Is there a complete gap above band 1 of a hexagonal lattice with plane group p3?

An atom in the infinite continuum has H = −∇² + V with

V = 0.5 [cos x + cos y + cos(x − y)] − 0.8 [sin x − sin y − sin(x − y)] − 0.6 [sin(2x − y) − sin(x − 2y) − sin(x + y)] − 0.4 [sin 2x − sin 2y − sin(2x − 2y)].

The coordinates are the phases bᵢ·r of the cell's reciprocal basis, so ∇² = ∂x² + ∂x∂y + ∂y², with energies in units of ħ²b₁²/2m. Reciprocal vectors G = (h, j) have integer entries, and |G|² = h² + hj + j². Bound Δ = min E₂(k) − max E₁(k), over the whole Brillouin zone of the primitive cell.

Bounds are rounded outwards (lower ones down, upper ones up), and squared distances are rounded up. Percentages and bounds on Δ come from the printed numbers, unless marked “before rounding” or “by slope”.

Term by term V ≥ −(0.5×3 + 0.8×3 + 0.6×3 + 0.4×3) = −6.9, and subdividing the cell proves V ≥ v = −2.65. Treated as separate oscillators (uncertified), the wells give no gap above band 1, to the digits shown.

well at (in units of π) | per primitive cell | V | curvatures κ | quanta √(2κ) | lowest level
(0.59, 0.85) | 3 | −2.64 | 2.60, 3.35 | 2.28, 2.59 | −0.21
(4/3, 2/3) | 1 | 0.29 | 1.41, 1.41 | 1.68, 1.68 | 1.97

Symmetry and time reversal leave 1/6 of the zone, a triangle with corners Γ = (0, 0), K′ = (2/3, −1/3) and K = (1/3, 1/3), where |k|² ≤ 1/3. Plane waves up to a cutoff give upper bounds. On the rest H(k) ≥ d(G) = (|G| − |k|max)² − 2.65. If every d exceeds −0.2, subtracting Σ V|G⟩⟨G|V/(d + 0.2) over them (Schur) gives a lower matrix, whose levels below −0.2 are lower bounds at every k. Where a coarse search puts the edges, the two matrices give:

G² up to | waves | least d | E₁ at K′ | E₂ at M = (1/2, 0)
3 | 13 | (√4 − 0.577)² − 2.65 ≈ −0.6 | ≤ −1.079, no lower bound | ≤ −0.089, no lower bound
4 | 19 | (√7 − 0.577)² − 2.65 ≈ 1.6 | [−1.245, −1.131] | [−0.446, −0.285]
13 | 55 | (√16 − 0.577)² − 2.65 ≈ 9.1 | [−1.16429, −1.16413] | [−0.33329, −0.33261]
27 | 97 | (√28 − 0.577)² − 2.65 ≈ 19.6 | [−1.164236, −1.164232] | [−0.333103, −0.333098]

With 97 waves, the symmetry points and corners show that Δ ≤ −0.333 + 1.165 = 0.832:

k | levels for V = 0 | E₁ | E₂
Γ | 0, 1 (×6) | [−1.177, −1.176] | [−0.281, −0.280]
M = (1/2, 0) | 1/4 (×2) | [−1.166, −1.165] | [−0.334, −0.333]
K′ | 1/3 (×3) | [−1.165, −1.164] | [−0.323, −0.322]

In between, use that H(k) − |k|² is affine in k. Cut the domain into six cells and freeze the lowest state of each centre. Its energy is at least E₁ and convex in k, so the corners prove E₁ ≤ −1.132:

corners | top Ritz value there
Γ, (1/3, −1/6), (1/6, 1/6) | −1.150, −1.143, −1.143
(1/6, 1/6), (1/3, −1/6), (1/3, 1/12) | −1.154, −1.141, −1.157
(1/6, 1/6), (1/3, 1/12), K | −1.152, −1.157, −1.132
(1/3, −1/6), (1/2, 0), (1/3, 1/12) | −1.139, −1.148, −1.158
(1/3, −1/6), K′, (1/2, 0) | −1.140, −1.135, −1.137
(1/3, 1/12), (1/2, 0), K | −1.157, −1.149, −1.133

For E₂, cut the domain afresh, and in each cell add to the lower matrix a large multiple of the projector on the centre's lowest state. That has rank one, so the least eigenvalue μ is still at most E₂. For any point c, μ − |k − c|² is concave in k, so its least value at the corners bounds the whole cell. With rounded entries this gives E₂ ≥ −0.370:

corners | μ there | c | squared distance to c | least difference
Γ, (1/3, −1/6), (1/6, 1/6) | −0.302, −0.331, −0.332 | (0.22, 0) | 0.049, 0.022, 0.022 | −0.354
(1/6, 1/6), (1/3, −1/6), (1/3, 1/12) | −0.313, −0.320, −0.333 | (0.33, −0.01) | 0.030, 0.025, 0.010 | −0.345
(1/6, 1/6), (1/3, 1/12), K | −0.326, −0.326, −0.347 | (0.27, 0.27) | 0.033, 0.028, 0.013 | −0.360
(1/3, −1/6), (1/2, 0), (1/3, 1/12) | −0.322, −0.349, −0.326 | (0.44, −0.06) | 0.035, 0.011, 0.017 | −0.360
(1/3, −1/6), K′, (1/2, 0) | −0.334, −0.344, −0.344 | (0.52, −0.17) | 0.035, 0.025, 0.026 | −0.370
(1/3, 1/12), (1/2, 0), K | −0.333, −0.336, −0.345 | (0.41, 0.18) | 0.023, 0.025, 0.018 | −0.363

Conversely, E₁ ≥ −1.164236 at K′ and E₂ ≤ −0.333098 at M = (1/2, 0), so Δ ≤ 0.831138. The slack is the distance to that, as a share of its size. Now bisect the worst cell repeatedly, each half keeping its parent's bound if that is better. Here the corner values and distances aren't rounded. For comparison, the last column uses only that √(E + 2.65) has slope at most 1 in k, with at least as many cells.

cells | max E₁ ≤ | min E₂ ≥ | Δ ≥ | slack | time | Δ ≥, by slope
1 + 1 | −1.052 | −0.507 | 0.545 | 34% | 14 ms | −0.982
6 + 6 | −1.132 | −0.369 | 0.763 | 8.2% | 0.1 s | −0.116
24 + 24 | −1.156 | −0.339 | 0.817 | 1.7% | 0.4 s | 0.357
100 + 100 | −1.1630 | −0.3332 | 0.8298 | 0.16% | 1.9 s | 0.595
400 + 100 | −1.164228 | −0.333110 | 0.831118 | 0.0024% | 3.7 s | 0.715

So 0.831118 ≤ Δ ≤ 0.831138, and the gap is complete. Before rounding, the cutoff's uncertainty in the two levels behind the upper bound makes up 36% of this interval. Discarding the cells whose bounds rule them out puts the maximum within 0.066 of K′ and the minimum within 0.037 of M = (1/2, 0), up to symmetry, so the gap is indirect.

The same proof at other depths gives:

V scaled by | max E₁ | min E₂ | Δ
0.25 | [0.037, 0.038] | [0.310, 0.311] | [0.272, 0.274]
0.5 | [−0.332, −0.329] | [0.226, 0.227] | [0.555, 0.559]
0.75 | [−0.738, −0.735] | [−0.004, −0.002] | [0.731, 0.736]
1 | [−1.164236, −1.164228] | [−0.333110, −0.333098] | [0.831118, 0.831138]